21 + 12 unequal charges on the sphere S² with the Riesz repulsion 1/r²

33 classical particles lie on the unit sphere in ℝ³: 21 of kind A with charge q = 1 and 12 of kind B with charge q = 10. A pair at chord distance r has the energy qq′ times 1/r². Enclose the lowest total energy E₀.

Bounds are rounded outwards (lower ones down, upper ones up). Unless stated otherwise, gaps come from the printed bounds.

With t = x·y = 1 − r²/2, two unit charges have f(t) = 1/(2 − 2t). The zonal polynomials of S² are P₁ = t, P₂ = (3t² − 1)/2, P₃ = (5t³ − 3t)/2, P₄ = (35t⁴ − 30t² + 3)/8, … By the addition theorem, Σ_ij z_i z_j P_k(t_ij) ≥ 0 for any weights z.

First take z = q. Then any h = Σ c_k P_k ≤ f with c₁, c₂, … ≥ 0 gives E₀ ≥ [19881c₀ − 1221h(1)]/2, as Σq = 141 and Σq² = 1221. That is the Delsarte–Yudin problem for M = 6627/407 ≈ 16.283 equal particles. If their low multipoles vanished, a particle's partners would have Σ t^j = M⟨t^j⟩ − 1, with the uniform average ⟨t^j⟩, that is −1, 4.4275, −1, 2.2565, −1, 1.3261, … The best h of degree m touches f at the nodes t of their Gauss or Radau rule, with weights w, and proves 610.5 Σ w f. The table uses the unrounded t and w.
m | t (w) | f(t) | lower bound
1 | −0.065 (15.28) | 0.4693 | 4378
2 | −1 (3.76), 0.240 (11.52) | 0.2500, 0.6579 | 5200
3 | −0.616 (7.41), 0.453 (7.87) | 0.3094, 0.9142 | 5792
4 | −1 (1.59), −0.372 (7.45), 0.538 (6.24) | 0.2500, 0.3645, 1.083 | 6026
5 | −0.820 (3.64), −0.173 (6.34), 0.581 (5.3) | 0.2747, 0.4263, 1.194 | 6124
6 | −1 (0.22), −0.794 (3.58), −0.161 (6.22), 0.583 (5.26) | 0.2500, 0.2787, 0.4307, 1.198 | 6126

A single h touches f at the same t for all pairs, whatever their charges. Instead give pairs of the kinds a and b their own h_ab = c_ab + Σ G_k[a, b] P_k ≤ f. If the matrices G_k are positive semidefinite, each multipole term T_k = ½ Σ_ij q_i q_j G_k[a_i, a_j] P_k(t_ij) is nonnegative, and E is a constant plus Σ_pairs qq′(f − h_ab) + Σ T_k. A certificate of degree 4, checked in interval arithmetic, is
h_AA = 0.8115 + 1.391 P₁ + 1.253 P₂ + 1.035 P₃ + 0.608 P₄
h_AB = 0.826 + 1.161 P₁ + 0.922 P₂ + 0.588 P₃ + 0.25 P₄
h_BB = 0.7807 + 0.97 P₁ + 0.679 P₂ + 0.345 P₃ + 0.105 P₄
The G_k pass an exact positivity test, with determinants 0.0013, 0.00070, 0.011, 0.0013. The constant is qq′c_ab for each pair, less ½q² Σ_k G_k[a, a] for each particle:
E₀ ≥ 210 × 0.8115 + 2520 × 0.826 + 6600 × 0.7807 − 10.5 × 4.287 − 600 × 2.099 = 6100.1415.

Semidefinite programs give the best certificates. The middle columns are the dual optimum's nearest shell with at least 0.05 partners, as t (partners), and are uncertified.
degree | A around A | A around B | B around B | lower bound | seconds
1 | 0.046 (20) | −0.018 (21) | −0.087 (11) | 4383 | 0.05
2 | 0.393 (16.55) | 0.306 (15.45) | 0.207 (8.36) | 5215 | 0.07
4 | 0.753 (12.03) | 0.634 (7.07) | 0.481 (4.91) | 6104 | 0.1
7 | 0.89 (4.45) | 0.737 (5.39) | 0.502 (4.38) | 6351.3 | 0.3
10 | 0.91 (1.36) | 0.768 (5.69) | 0.508 (3.65) | 6395.6 | 0.4
16 | 0.904 (1.04) | 0.78 (5.4) | 0.523 (2.97) | 6409.89 | 0.7
24 | 0.904 (1.04) | 0.78 (5.39) | 0.522 (2.99) | 6409.95 | 1.4

The best of 800 numerical descents (point group C1) has its nearest pairs in these ranges (up to four in a row).
pairs | t (partners) | energy of all such pairs
A around A | 0.94 to 0.86 (1.24), 0.77 to 0.19 (8), 0.13 to 0.12 (0.19), 0.06 to −1 (10.57) | 183.38
A around B | 0.81 to 0.71 (5.17), 0.57 to 0.33 (2), 0.23 to 0.18 (0.25), 0.11 to −0.97 (13.58) | 2295.20
B around B | 0.55 to 0.48 (3), 0.35 to 0.24 (2), −0.17 to −0.38 (2), −0.45 to −0.68 (3) | 3939.43
So 6409.95 ≤ E₀ ≤ 6418.01. Relative to the upper bound, the gap is 4.5% with a single h of degree 6, and with matrices 32% at degree 1, 19% at 2, 4.9% at 4, 1.0% at 7, 0.35% at 10, 0.13% at 16 and 0.13% at 24.

From unrounded values, the last gap comes from f − h on AB pairs (23%), f − h on BB pairs (12%), T₇ (10%), f − h on AA pairs (8%) and other terms, each no larger (47% in all). In the degree-24 certificate, the top eigenvectors of G₁, G₂, …, times the charges, weight a B 6.94, 5.7, 4.44, 3.21, 2.04, 0.95, −0.01, −0.8 times as much as an A, against the charge ratio 10.